The curvature of the energy in N for the Bose–Hubbard model on two triangles that share a side

The bonds ⟨ij⟩ are 1–2, 1–3, 2–3, 2–4, 3–4. N bosons have H = −Σ t(bᵢ†bⱼ + bⱼ†bᵢ) + Σ U nᵢ(nᵢ − 1)/2. With E(N) the lowest eigenvalue, is G = E(N + 1) + E(N − 1) − 2E(N) positive?
  (a) N = 2; t = 1; U = 4
  (b) N = 2; t = 1; U = 6

Bounds are rounded outwards (lower ones down, upper ones up). Percentages come from the rounded numbers as printed.

(a) Take N = 1. Use the symmetric wavefunction ψ of the N positions, labelled by the sites' occupations. A hop from a site with n bosons then carries a factor n. No off-diagonal element is positive, so by Perron–Frobenius some ground state is nonnegative and has every symmetry. Up to the site permutations (1 4) and (2 3), the amplitudes (with their weights) are ψ₁ on 1000 (2), ψ₂ on 0100 (2). The weight w counts the configurations that share an amplitude, times N!/Π nᵢ!. H is symmetric for the squared norm Σ wψ², and ⟨H⟩ = Σ wψ(Hψ)/Σ wψ². On the amplitudes, H acts as
  (Hψ)₁ = −2ψ₂
  (Hψ)₂ = −2ψ₁ − ψ₂
For any positive ψ, the lowest level is a weighted average of the entry-by-entry ratios Hψ/ψ, as the overlap of ψ with that nonnegative ground state shows. So the least ratio is a lower bound (Barta), while ⟨H⟩ is an upper bound. ψ = (25, 32) gives Hψ = (−64, −82), with ratios of about −2.56, −2.56. The least gives E(1) ≥ −41/16 = −2.5625, and ⟨H⟩ = (−3200 − 5248)/(1250 + 2048) = −4224/1649 ≤ −2.5615.

Take N = 2. The amplitudes (with their weights) are ψ₁ on 2000 (2), ψ₂ on 1100 (8), ψ₃ on 1001 (2), ψ₄ on 0200 (2), ψ₅ on 0110 (2). Now
  (Hψ)₁ = 4ψ₁ − 4ψ₂
  (Hψ)₂ = −ψ₁ − ψ₂ − ψ₃ − ψ₄ − ψ₅
  (Hψ)₃ = −4ψ₂
  (Hψ)₄ = −4ψ₂ + 4ψ₄ − 2ψ₅
  (Hψ)₅ = −4ψ₂ − 2ψ₄
ψ = (15, 31, 28, 24, 39) gives Hψ = (−64, −137, −124, −106, −172), with ratios of about −4.27, −4.42, −4.43, −4.42, −4.41. The least gives E(2) ≥ −31/7 ≥ −4.4286, and ⟨H⟩ = (−1920 − 33976 − 6944 − 5088 − 13416)/(450 + 7688 + 1568 + 1152 + 3042) ≤ −4.4132.

Take N = 3. The amplitudes (with their weights) are ψ₁ on 3000 (2), ψ₂ on 2100 (12), ψ₃ on 2001 (6), ψ₄ on 1200 (12), ψ₅ on 1110 (12), ψ₆ on 1101 (12), ψ₇ on 0300 (2), ψ₈ on 0210 (6). Now
  (Hψ)₁ = 12ψ₁ − 6ψ₂
  (Hψ)₂ = −ψ₁ + 3ψ₂ − ψ₃ − 2ψ₄ − 2ψ₅
  (Hψ)₃ = −2ψ₂ + 4ψ₃ − 4ψ₆
  (Hψ)₄ = −2ψ₂ + 4ψ₄ − 2ψ₅ − 2ψ₆ − ψ₇ − ψ₈
  (Hψ)₅ = −2ψ₂ − 2ψ₄ − 2ψ₆ − 2ψ₈
  (Hψ)₆ = −2ψ₃ − 2ψ₄ − 2ψ₅ − ψ₆
  (Hψ)₇ = −6ψ₄ + 12ψ₇ − 3ψ₈
  (Hψ)₈ = −2ψ₄ − 4ψ₅ − ψ₇ + 2ψ₈
ψ = (7, 18, 19, 24, 39, 36, 14, 29) gives Hψ = (−24, −98, −104, −133, −214, −200, −63, −160), with ratios of about −3.43, −5.44, −5.47, −5.54, −5.49, −5.56, −4.5, −5.52. The least gives E(3) ≥ −50/9 ≥ −5.5556, and ⟨H⟩ = (−336 − 21168 − 11856 − 38304 − 100152 − 86400 − 1764 − 27840)/(98 + 3888 + 2166 + 6912 + 18252 + 15552 + 392 + 5046) ≤ −5.5026.

Hence G ≥ −5.5556 − 2.5625 − 2·(−4.4132) = 0.7083 and G ≤ −5.5026 − 2.5615 − 2·(−4.4286) = 0.7931, a range of 11% of the uncertified numerical value 0.761. So G > 0, and at any chemical potential μ strictly between −1.8507 and −1.1424, E − μN is lower at N = 2 than at 1 or 3.

(b) Take N = 1. Up to the site permutations (1 4) and (2 3), the amplitudes (with their weights) are ψ₁ on 1000 (2), ψ₂ on 0100 (2). Now
  (Hψ)₁ = −2ψ₂
  (Hψ)₂ = −2ψ₁ − ψ₂
ψ = (25, 32) gives Hψ = (−64, −82), with ratios of about −2.56, −2.56. The least gives E(1) ≥ −41/16 = −2.5625, and ⟨H⟩ = (−3200 − 5248)/(1250 + 2048) = −4224/1649 ≤ −2.5615.

Take N = 2. The amplitudes (with their weights) are ψ₁ on 2000 (2), ψ₂ on 1100 (8), ψ₃ on 1001 (2), ψ₄ on 0200 (2), ψ₅ on 0110 (2). Now
  (Hψ)₁ = 6ψ₁ − 4ψ₂
  (Hψ)₂ = −ψ₁ − ψ₂ − ψ₃ − ψ₄ − ψ₅
  (Hψ)₃ = −4ψ₂
  (Hψ)₄ = −4ψ₂ + 6ψ₄ − 2ψ₅
  (Hψ)₅ = −4ψ₂ − 2ψ₄
ψ = (8, 20, 19, 13, 25) gives Hψ = (−32, −85, −80, −52, −106), with ratios of about −4, −4.25, −4.21, −4, −4.24. The least gives E(2) ≥ −17/4 = −4.25, and ⟨H⟩ = (−512 − 13600 − 3040 − 1352 − 5300)/(128 + 3200 + 722 + 338 + 1250) ≤ −4.2220.

Take N = 3. The amplitudes (with their weights) are ψ₁ on 3000 (2), ψ₂ on 2100 (12), ψ₃ on 2001 (6), ψ₄ on 1200 (12), ψ₅ on 1110 (12), ψ₆ on 1101 (12), ψ₇ on 0300 (2), ψ₈ on 0210 (6). Now
  (Hψ)₁ = 18ψ₁ − 6ψ₂
  (Hψ)₂ = −ψ₁ + 5ψ₂ − ψ₃ − 2ψ₄ − 2ψ₅
  (Hψ)₃ = −2ψ₂ + 6ψ₃ − 4ψ₆
  (Hψ)₄ = −2ψ₂ + 6ψ₄ − 2ψ₅ − 2ψ₆ − ψ₇ − ψ₈
  (Hψ)₅ = −2ψ₂ − 2ψ₄ − 2ψ₆ − 2ψ₈
  (Hψ)₆ = −2ψ₃ − 2ψ₄ − 2ψ₅ − ψ₆
  (Hψ)₇ = −6ψ₄ + 18ψ₇ − 3ψ₈
  (Hψ)₈ = −2ψ₄ − 4ψ₅ − ψ₇ + 4ψ₈
ψ = (4, 14, 17, 20, 39, 39, 9, 23) gives Hψ = (−12, −69, −82, −96, −192, −191, −27, −113), with ratios of about −3, −4.93, −4.82, −4.8, −4.92, −4.90, −3, −4.91. The least gives E(3) ≥ −69/14 ≥ −4.9286, and ⟨H⟩ = (−96 − 11592 − 8364 − 23040 − 89856 − 89388 − 486 − 15594)/(32 + 2352 + 1734 + 4800 + 18252 + 18252 + 162 + 3174) ≤ −4.8897.

Hence G ≥ −4.9286 − 2.5625 − 2·(−4.222) = 0.9529 and G ≤ −4.8897 − 2.5615 − 2·(−4.25) = 1.0488, a range of 9.7% of the numerical value 0.993. So G > 0, and at any chemical potential μ strictly between −1.6595 and −0.7066, E − μN is lower at N = 2 than at 1 or 3.